Sharing the kinetic energy among the terms of the potential 2r^(3/2) + r⁶

In the continuum in three dimensions, H = −∇² + V(r) (ħ = 1, mass ½), with V(r) = 2r^(3/2) + r⁶. Bound the lowest level E for ℓ = 0, ℓ = 1 and ℓ = 3 by splitting H into two one-term problems. Errors, in brackets, are relative to the kinetic energy.

Bounds are rounded outwards (lower ones down, upper ones up), and the scaled levels ε are rounded down. Errors come from the printed numbers.

Give each term a share x of T = −∇². The lowest level of a sum is at least the sum of the lowest levels, which by scaling are 2^(4/7) x^(3/7) ε for 2r^(3/2) and x^(3/4) ε for r⁶. Each ε is the level for coefficients of unit size. It depends on λ, where the centrifugal term is (λ² − ¼)/r². Validated node counts bound ε from below. The best shares make ⟨T⟩ equal in the pieces' own ground states. Next, λ²/r² can have its own shares y, so that a piece's kinetic part is proportional to x(−d²/dr² − 1/(4r²)) + yλ²/r², and its own λ is λ√(y/x). The best y make the pieces agree on ⟨1/r²⟩ too. Moments are uncertified, as is a piece's slack, which is its energy in the true state minus its lowest level. Errors are measured from the middle of the true level's interval.

For ℓ = 0, λ = 0.5, and the true level has 5.7653 < E < 5.7654, ⟨T⟩ ≈ 3.55 and ⟨1/r²⟩ ≈ 4.28. With ε = 2.70809 and 4.33859, equal shares give 2.9900 + 2.5797, or E ≥ 5.56 (5.8%), and ⟨T⟩ ≈ 2.56 and 3.87. Shares 0.284 and 0.716 give 2.3463 + 3.3770, or E ≥ 5.723 (1.2%), with ⟨T⟩ ≈ 3.54 and 3.54, and ⟨1/r²⟩ ≈ 4.89 and 4.02. With both kinds of share:
term | x | y | own λ | ε | level | ⟨1/r²⟩ | share of slack
2r^(3/2) | 0.25 | 0.369 | 0.60745 | 2.87962 | 2.3623 | 4.29 | 79%
r⁶ | 0.75 | 0.631 | 0.45862 | 4.18635 | 3.3739 | 4.29 | 21%
This sums to E ≥ 5.736 (0.83%), so y removes 31% of the error. The radial function exp(−½(r/b)²) has ⟨H⟩ ≈ 1.5/b² + 2.55691b^(3/2) + 13.125b⁶. At b = 0.639 that is 3.674 + 1.306 + 0.894, so E ≤ 5.88 (3.2%). The radial function exp(−½(r/b)^2.5) has ⟨H⟩ ≈ 2.11387/b² + 2.02879b^(3/2) + 4.0483b⁶. At b = 0.77 that is 3.5653 + 1.3708 + 0.8438, so E ≤ 5.780 (0.41%).

For ℓ = 1, λ = 1.5, and the true level has 10.3766 < E < 10.3767, ⟨T⟩ ≈ 6.74 and ⟨1/r²⟩ ≈ 1.65. With ε = 4.25082 and 8.46549, equal shares give 4.693 + 5.034, or E ≥ 9.72 (9.7%), and ⟨T⟩ ≈ 4.02 and 7.55. Shares 0.204 and 0.796 give 3.1961 + 7.1341, or E ≥ 10.330 (0.69%), with ⟨T⟩ ≈ 6.71 and 6.72, and ⟨1/r²⟩ ≈ 1.83 and 1.60. With both kinds of share:
term | x | y | own λ | ε | level | ⟨1/r²⟩
2r^(3/2) | 0.15 | 0.251 | 1.9404 | 4.89994 | 3.2293 | 1.65
r⁶ | 0.85 | 0.749 | 1.4081 | 8.05237 | 7.1283 | 1.65
This sums to E ≥ 10.357 (0.29%), so y removes 58% of the error. The radial function r exp(−½(r/b)^2.6) has ⟨H⟩ ≈ 4.03501/b² + 2.74125b^(3/2) + 8.32792b⁶. At b = 0.773 that is 6.7528 + 1.8630 + 1.7767, so E ≤ 10.393 (0.24%).

For ℓ = 3, λ = 3.5, and the true level has 21.47463 < E < 21.47464, ⟨T⟩ ≈ 14.7 and ⟨1/r²⟩ ≈ 0.875. With ε = 7.10007 and 18.9027, equal shares give 7.84 + 11.24, or E ≥ 19.0 (17%), and ⟨T⟩ ≈ 6.72 and 16.9. Shares 0.128 and 0.872 give 4.3718 + 17.0573, or E ≥ 21.429 (0.31%), with ⟨T⟩ ≈ 14.6 and 14.7, and ⟨1/r²⟩ ≈ 0.942 and 0.865. With both kinds of share:
term | x | y | own λ | ε | level | ⟨1/r²⟩
2r^(3/2) | 0.078 | 0.148 | 4.8212 | 8.87667 | 4.42029 | 0.875
r⁶ | 0.922 | 0.852 | 3.3645 | 18.115 | 17.04459 | 0.876
This sums to E ≥ 21.4648 (0.067%), so y removes 78% of the error. The radial function r³ exp(−½(r/b)^2.7) has ⟨H⟩ ≈ 8.68689/b² + 3.76339b^(3/2) + 20.6113b⁶. At b = 0.769 that is 14.6897 + 2.5379 + 4.2625, so E ≤ 21.491 (0.11%).